Rydberg blockade on a 30-site patch of the kagome lattice, at detuning Δ = 2

30 atoms sit on a triangular grid of spacing 1 (dots are empty):
 .   .   .   1   2   .   .   .
   .   .   3   .   4   .   .
 .   5   6   7   8   9  10   .
   .  11   .  12   .  13   .
 .  14  15  16  17  18  19   .
   .   .  20   .  21   .   .
22  23  24  25  26  27  28  29
   .   .   .  30   .   .   .
A radius of 1.3 blockades 46 pairs. No such pair may be doubly excited. In units of half the Rabi frequency, H = −Σ σˣᵢ − Δk on the allowed configurations, where k counts excited atoms and Δ = 2. Bound the lowest energy E₀.

Bounds, including those on Hψ/ψ, ⟨k⟩ and the cliques' levels, are rounded outwards (lower ones down, upper ones up). Widths come from the printed bounds.

Keeping the blockade only inside the cliques {1,2}, {3,6,7}, {4,8,9}, {5}, {10}, {11,14,15}, {12,16,17}, {13,18,19}, {20,24,25}, {21,26,27}, {22,23}, {28,29}, {30} enlarges the space, which can only lower the energy. Each clique is then a superatom whose drive grows as √size, with lowest level −(2 + √(4 + 4×3))/2 = −3, −(2 + √(4 + 4×2))/2 > −2.733 and −(2 + √(4 + 4×1))/2 > −2.415, so E₀ ≥ −7×3 − 3×2.733 − 3×2.415 = −36.444.

Off-diagonal elements are ≤ 0, so E₀ ≥ min Hψ/ψ for any ψ > 0 (Barta). The N(k) configurations with k excitations leave at most F(k) atoms free to be excited. Take ψ = 1.2ᵏ. Then Hψ/ψ (last column) is lowest for an excited set that leaves the most free:
k | N | F | −k/1.2 − 2k − 1.2F ≥
0 | 1 | 30 | −36
1 | 30 | 28 | −36.44
2 | 389 | 26 | −36.87
3 | 2870 | 23 | −36.1
4 | 13,350 | 21 | −36.54
5 | 41,002 | 19 | −36.97
6 | 84,673 | 16 | −36.2
7 | 117,532 | 14 | −36.64
8 | 107,934 | 11 | −35.87
9 | 63,544 | 9 | −36.3
10 | 22,817 | 6 | −35.54
11 | 4624 | 4 | −35.97
12 | 460 | 2 | −36.4
13 | 16 | 0 | −36.84
So this ψ gives E₀ ≥ −36.97. From above, ψ = 1.9ᵏ weights the rows by N×3.61ᵏ, mostly k = 7 (3.3%), k = 8 (11.0%), k = 9 (23.4%), k = 10 (30.3%), k = 11 (22.2%), k = 12 (8.0%) and k = 13 (1.0%). The unrounded weights give ⟨k⟩ ≥ 9.825, so E₀ ≤ −(2 + 2/1.9)⟨k⟩ ≤ −29.99.

Now let ψ be any function of k. Barta gives E₀ ≥ −36.03 if every ratio r(k) = ψ(k+1)/ψ(k) has F(k)r(k) ≤ 36.03 − 2k − k/r(k−1). Rounding each down:
  r(0) = 36.03/30 → 1.201
  r(1) = (36.03 − 2 − 1/1.201)/28 → 1.185
  r(2) = (36.03 − 4 − 2/1.185)/26 → 1.167
  r(3) = (36.03 − 6 − 3/1.167)/23 → 1.193
  r(4) = (36.03 − 8 − 4/1.193)/21 → 1.175
  r(5) = (36.03 − 10 − 5/1.175)/19 → 1.146
  r(6) = (36.03 − 12 − 6/1.146)/16 → 1.174
  r(7) = (36.03 − 14 − 7/1.174)/14 → 1.147
  r(8) = (36.03 − 16 − 8/1.147)/11 → 1.186
  r(9) = (36.03 − 18 − 9/1.186)/9 → 1.16
  r(10) = (36.03 − 20 − 10/1.16)/6 → 1.234
  r(11) = (36.03 − 22 − 11/1.234)/4 → 1.278
  r(12) = (36.03 − 24 − 12/1.278)/2 → 1.32
and finally 36.03 − 26 − 13/1.32 ≈ 0.18 ≥ 0. This is a tridiagonal eigenproblem with squared off-diagonals (k+1)F(k) = 30, 56, 78, 92, 105, 114, 112, 112, 99, 90, 66, 48, 26. Rayleigh's upper bound replaces F(k) by its mean (k+1)N(k+1)/N(k), giving 30, 51.9, 66.4, 74.4, 76.8, 74.3, 68.0, 58.8, 47.7, 35.9, 24.5, 14.3, 5.88.

Barta's and Rayleigh's bounds, each optimized separately, with parameters counted after symmetry and widths relative to the 6.3266 that driving provably gains below −26:
  ψ(k), from the two tridiagonal eigenvalues (13 parameters): [−36.0204, −30.1362], 93%
  a factor per excited atom (16 parameters, 3 s): [−34.9198, −31.9678], 47%
  × a function of k (28 parameters, 8 s): [−34.2979, −31.9807], 37%
  × a factor per free atom (40 parameters, 18 s): [−32.7433, −32.2627], 7.6%
  eigenvector (all 459,242 configurations, 4 s): [−32.3267, −32.3266]

Elsewhere ψ(k) gives [−6.71, −6.22] at Δ = −4, [−19.74, −15.99] at Δ = 0 and [−261.30, −260.29] at Δ = 20. For large Δ the ends approach −13Δ − 26/Δ and −13Δ − 5.88/Δ.